The Hartree–Fock weight in quartet NaGe, from energy moments

NaGe has a bond of 2.74 Å, with z pointing from Na to Ge. Ĥ is the Coulomb Hamiltonian of 5 electrons (38 more are frozen) in 8 orbitals: 10σ² 11σ¹ 5π² of Hartree–Fock (ROHF) in cc-pVTZ, and the 4 virtual combinations closest to the ANO-RCC-MB space. Its rounded integrals define a finite-basis problem, not the continuum one. Energies are in mEh, with totals counted from E(ROHF) = −2237.251 Eh. The spin-averaged Fock levels are 10σ −496 (84% on Ge), 11σ −82 (84% on Ge), 5π −57 (91% on Ge), 12σ 10 (93% on Na), 6π 71 (91% on Na) and 13σ 152 (75% on Na). Percentages are uncertified weights of orbitals on atoms and, below, of vectors in excitations i → a of the ROHF determinant (only the largest are listed).

ψ is the lowest of 144 ⁴A₂ states (in C₂v), with energy E₀. Bound w = |⟨Φ|ψ⟩|², for the ROHF determinant Φ, from its Lanczos coefficients a_k (diagonal) and b_k, which encode its energy moments, and a sharp floor under the second level. Bounds are rounded outwards. Widths are taken from the printed bounds; other table entries, intermediate steps and diagnostics use unrounded values.

As exceptions, (V/D)², the share of the variance and the share of the slack come from the printed numbers.

The second ⁴A₂ level (85% 11σ → 12σ), rounded down, is β = 84. A verified Cholesky factorization of Ĥ − β plus a rank-one term proves that only ψ lies below it (this step needs the whole matrix, and is not timed below). So w is Φ's whole weight below 84. These are the heaviest excitations in ψ, each with the norm V and mean energy D of its part of ĤΦ, and the first-order weight (V/D)² (all uncertified):
excitation | coupling V | energy D | (V/D)² | weight in ψ
11σ 5π → 12σ 6π | 17 | 388 | 0.0019 | 0.0034
11σ → 12σ | 0 | – | 0 | 0.0028
5π → 6π | 0 | – | 0 | 0.0021
10σ 5π → 11σ 6π | 20 | 438 | 0.0021 | 0.0019
10σ 11σ → 5π 6π | 18 | 456 | 0.0016 | 0.0015

Their V² make up 21% of the variance, b₁² = 70.08². With a₁ = 0, Cantelli's inequality gives w ≥ 84²/(84² + 70.08²) ≈ 0.589. Next, a₂ = 685.66, so the Ritz values are 342.83 ∓ √(342.83² + 70.08²) = −7.09 and 692.75. As E₀ is below the first, averaging (Ĥ − 692.75)² in Φ gives w ≤ (70.08² + 692.75²)/699.84² ≈ 0.990 (Gauss). For the other side, the pivots of the Lanczos matrix minus β start from d₁ = −84, with d₂ = 685.66 − 84 + 70.08²/84 = 660.1. Closing the chain with a* = β + b₂²/d₂ = 84 + 265.79²/660.1 = 191.0 makes β an eigenvalue, with the levels −13.8, 84 and 806.5 (Gauss–Radau) and the lowest eigenvector (1, −0.1976, 0.2564). No spectrum with these moments has less weight below β (Chebyshev–Markov–Stieltjes), so w ≥ 1/(1 + 0.1976² + 0.2564²) ≈ 0.905.

Repeating this for 10 steps (0.3 ms to find a_k and b_k), the lowest levels also enclose E₀ (Lehmann, Ritz). The last column uses the uncertified w = 0.97647:
k | a_k | b_k | d_k | a* | E₀ ≥ | E₀ ≤ | w ≥ | w ≤ | width/(1 − w)
1 | 0 | 70 | −84 | 26 | −58.5 | 0 | 0.589 | 1 | 17
2 | 686 | 266 | 660 | 191 | −13.9 | −7.0 | 0.905 | 0.990 | 3.6
3 | 803 | 497 | 612 | 488 | −10.4 | −8.0 | 0.949 | 0.986 | 1.6
4 | 1300 | 653 | 811 | 610 | −9.38 | −8.45 | 0.965 | 0.983 | 0.76
5 | 1434 | 743 | 823 | 755 | −9.05 | −8.62 | 0.9719 | 0.9810 | 0.39
6 | 1324 | 599 | 570 | 714 | −8.94 | −8.73 | 0.9742 | 0.9793 | 0.22
7 | 1178 | 477 | 464 | 575 | −8.891 | −8.807 | 0.9752 | 0.9778 | 0.11
8 | 1105 | 476 | 530 | 511 | −8.870 | −8.835 | 0.9758 | 0.9771 | 0.055
9 | 1273 | 785 | 762 | 893 | −8.861 | −8.843 | 0.97617 | 0.97683 | 0.028
10 | 1707 | 721 | 814 | 723 | −8.8564 | −8.8481 | 0.97633 | 0.97668 | 0.015

At k = 3, 74% of the slack is in the lower bound, whose spectrum puts 0.040 at 84. The true second level has 0.0033, and the heaviest excited levels have 0.0033 at 85 (85% 11σ → 12σ), 0.0050 at 124 (84% 5π → 6π) and 0.0023 at 399 (58% 10σ 5π → 11σ 6π), uncertified. Lowering β to 38 or 10 would leave w ≥ 0.871 or 0.547. Knowing E₀ = −8.85 would give Eckart's w ≥ 84/92.85 ≈ 0.904, and Gordon's w ≤ 1/(1 + (8.85/70.08)²) ≈ 0.985, and then [0.966, 0.981] at k = 2, [0.9731, 0.9785] at k = 3 and [0.9751, 0.9775] at k = 4.

Varying Na–Ge, with new orbitals each time:
Na–Ge | b₁ | a₂ | b₂ | β | w ≥ (Cantelli) | w at k = 2 | w later | heaviest excitation
2.40 Å | 70 | 710 | 272 | 94 | 0.641 | [0.920, 0.991] | [0.9772, 0.9811] at k = 6 | 0.30% 11σ 5π → 12σ 6π
2.74 Å | 70 | 686 | 266 | 84 | 0.589 | [0.905, 0.990] | [0.9752, 0.9778] at k = 7 | 0.34% 11σ 5π → 12σ 6π
3.20 Å | 71 | 658 | 251 | 66 | 0.465 | [0.868, 0.989] | [0.9695, 0.9742] at k = 7 | 0.47% 11σ 5π → 12σ 6π
3.70 Å | 73 | 641 | 215 | 48 | 0.301 | [0.826, 0.988] | [0.9643, 0.9676] at k = 9 | 0.69% 11σ 5π → 12σ 6π
4.40 Å | 79 | 643 | 122 | 41 | 0.212 | [0.900, 0.986] | [0.9692, 0.9733] at k = 8 | 0.67% 11σ 5π → 12σ 6π

So w is lower at 3.70 Å than at any other value shown.